Bottom of the lowest band, from local energies, in an orthorhombic lattice with space group Pccn

A particle in the infinite continuum has H = −∇² + V, where

V = −C₁ − 1.5 C₂ − C₃
C₁ = sin x sin y
C₂ = cos x cos y cos z
C₃ = sin 2x cos y sin z

The coordinates are the phases bᵢ·r of the cell's reciprocal basis, so ∇² = ∂x² + 1.5∂y² + 2∂z², with energies in units of ħ²b₁²/2m. Reciprocal vectors G = (h, j, l) have integer entries, and |G|² = h² + 1.5j² + 2l². Bound the least energy E₀, which is measured from V's mean.

Bounds are rounded outwards (lower ones down, upper ones up). Percentages come from the printed numbers.

Term by term V ≥ −(1×1 + 1.5×1 + 1×1) = −3.5, and subdividing the cell proves V ≥ v = −1.66. To improve on E₀ ≥ −1.66, write H = (∇ + ∇S)†·(∇ + ∇S) + ε, with S real and periodic. Here ε = V + ∇²S − |∇S|² is the local energy of exp(−S). The first term is nonnegative and annihilates exp(−S), so min ε ≤ E₀ ≤ max ε (Barta).

Build S from C₁, C₂ and C₃. Each symmetrized wave C below has −∇²C = tC, so its coefficient in ∇Cᵢ·∇Cⱼ is that in CᵢCⱼ times (tᵢ + tⱼ − t)/2.

wave | t | size at most
C₁ | 2.5 | 1
C₂ | 4.5 | 1
C₃ | 7.5 | 1
C₄ = cos 2x | 4 | 1
C₅ = cos 2y | 6 | 1
C₆ = cos 2z | 8 | 1
C₇ = cos x sin 2y sin z | 9 | 1
C₈ = sin x sin 2z | 9 | 1
C₉ = cos 2x cos 2y | 10 | 1
C₁₀ = sin 2x sin 2y cos z | 12 | 1
C₁₁ = cos 2x cos 2z | 12 | 1
C₁₂ = cos 2y cos 2z | 14 | 1
C₁₃ = sin x cos 2y sin 2z | 15 | 1
C₁₄ = cos 4x | 16 | 1
C₁₅ = cos 3x sin 2y sin z | 17 | 1
C₁₆ = sin 3x sin 2z | 17 | 1
C₁₇ = cos 2x cos 2y cos 2z | 18 | 1
C₁₈ = cos 4x cos 2y | 22 | 1
C₁₉ = sin 3x cos 2y sin 2z | 23 | 1
C₂₀ = cos 4x cos 2z | 24 | 1
C₂₁ = cos 4x cos 2y cos 2z | 30 | 1

C₁² = 1/4 − (1/4) C₄ − (1/4) C₅ + (1/4) C₉, so |∇C₁|² = 5/8 − (1/8) C₄ + (1/8) C₅ − (5/8) C₉
C₁C₂ = (1/4) C₁₀, so ∇C₁·∇C₂ = −(5/8) C₁₀
C₁C₃ = (1/4) C₇ − (1/4) C₁₅, so ∇C₁·∇C₃ = (1/8) C₇ + (7/8) C₁₅
C₂² = 1/8 + (1/8) C₄ + (1/8) C₅ + (1/8) C₆ + (1/8) C₉ + (1/8) C₁₁ + (1/8) C₁₂ + (1/8) C₁₇, so |∇C₂|² = 9/16 + (5/16) C₄ + (3/16) C₅ + (1/16) C₆ − (1/16) C₉ − (3/16) C₁₁ − (5/16) C₁₂ − (9/16) C₁₇
C₂C₃ = (1/8) C₈ + (1/8) C₁₃ + (1/8) C₁₆ + (1/8) C₁₉, so ∇C₂·∇C₃ = (3/16) C₈ − (3/16) C₁₃ − (5/16) C₁₆ − (11/16) C₁₉
C₃² = 1/8 + (1/8) C₅ − (1/8) C₆ − (1/8) C₁₂ − (1/8) C₁₄ − (1/8) C₁₈ + (1/8) C₂₀ + (1/8) C₂₁, so |∇C₃|² = 15/16 + (9/16) C₅ − (7/16) C₆ − (1/16) C₁₂ + (1/16) C₁₄ + (7/16) C₁₈ − (9/16) C₂₀ − (15/16) C₂₁

For S = s₁C₁ + s₂C₂ + s₃C₃, ε has mean −0.625 s₁² − 0.5625 s₂² − 0.9375 s₃², and its terms include C₁ times −1 − 2.5 s₁, C₂ times −1.5 − 4.5 s₂ and C₃ times −1 − 7.5 s₃.

The coefficients −0.4, −1/3 and −2/15 would make ∇²S cancel V. Tuned for a term-by-term estimate, S = −0.4 C₁ − 0.33 C₂ − 0.13 C₃ gives
ε = −0.1771 − 0.015 C₂ − 0.025 C₃ − 0.01403125 C₄ − 0.049925 C₅ + 0.0005875 C₆ − 0.013 C₇ − 0.0160875 C₈ + 0.10680625 C₉ + 0.165 C₁₀ + 0.02041875 C₁₁ + 0.0350875 C₁₂ + 0.0160875 C₁₃ − 0.00105625 C₁₄ − 0.091 C₁₅ + 0.0268125 C₁₆ + 0.06125625 C₁₇ − 0.00739375 C₁₈ + 0.0589875 C₁₉ + 0.00950625 C₂₀ + 0.01584375 C₂₁.
The waves add up to at most 0.7489 in size, so E₀ ≥ −0.926.

Tuned for the true minimum, S = −0.3 C₁ − 0.28 C₂ − 0.12 C₃ gives
ε = −0.11385 − 0.25 C₁ − 0.24 C₂ − 0.1 C₃ − 0.01325 C₄ − 0.03405 C₅ + 0.0014 C₆ − 0.009 C₇ − 0.0126 C₈ + 0.06115 C₉ + 0.105 C₁₀ + 0.0147 C₁₁ + 0.0254 C₁₂ + 0.0126 C₁₃ − 0.0009 C₁₄ − 0.063 C₁₅ + 0.021 C₁₆ + 0.0441 C₁₇ − 0.0063 C₁₈ + 0.0462 C₁₉ + 0.0081 C₂₀ + 0.0135 C₂₁.
Subdivision proves −0.335 ≤ ε ≤ 0.27 everywhere.

Since min ε is concave in S, it can be maximized numerically, and then proved by subdivision. The listed waves join S in order of their terms' sizes in the last ε above. The shortfall is measured from the upper end of −0.17215 ≤ E₀ ≤ −0.17214, which Ritz's method and a Schur complement give in 481 fully symmetric functions (the ground state is positive, so it has that symmetry).

waves in S | rounded coefficients of C₁, C₂, C₃ | E₀ ≥ | relative shortfall | time
C₁, C₂ and C₃ | −0.31, −0.28, −0.13 | −0.332 | 93% | 0.3 s
+ C₁₀, C₁₅ | −0.30, −0.28, −0.12 | −0.331 | 92% (little gain) | 0.96 s
+ C₉, C₁₇, C₁₉ | −0.33, −0.31, −0.13 | −0.266 | 55% | 2.8 s
+ C₅, C₁₁, C₁₂, C₁₆, C₂₁ | −0.38, −0.32, −0.13 | −0.207 | 20% | 0.7 s
+ C₄, C₆, C₇, C₈, C₁₃, C₁₄, C₁₈, C₂₀ | −0.38, −0.32, −0.13 | −0.190 | 10% | 0.8 s
+ 21 more from the previous row's ε | −0.38, −0.33, −0.13 | −0.1770 | 2.8% | 1.6 s

The dual of the first row minimizes the energy over densities subject only to the uncertainty relation ⟨−∇²⟩ ≥ (25/16) ⟨C₁⟩²/⟨5/8 − (1/8) C₄ + (1/8) C₅ − (5/8) C₉⟩ and those for other mixtures of C₁, C₂ and C₃. These means are uncertified:

mean of | relaxed density | ground state
C₁ | 0.30 | 0.18
C₂ | 0.11 | 0.08
C₃ | 0.10 | 0.03
−∇² | 0.23 | 0.16

Second-order perturbation theory gives −1²×(1/4)/2.5 − 1.5²×(1/8)/4.5 − 1²×(1/8)/7.5 ≈ −0.1792, which is provably too low, by about 4.1% of |E₀|.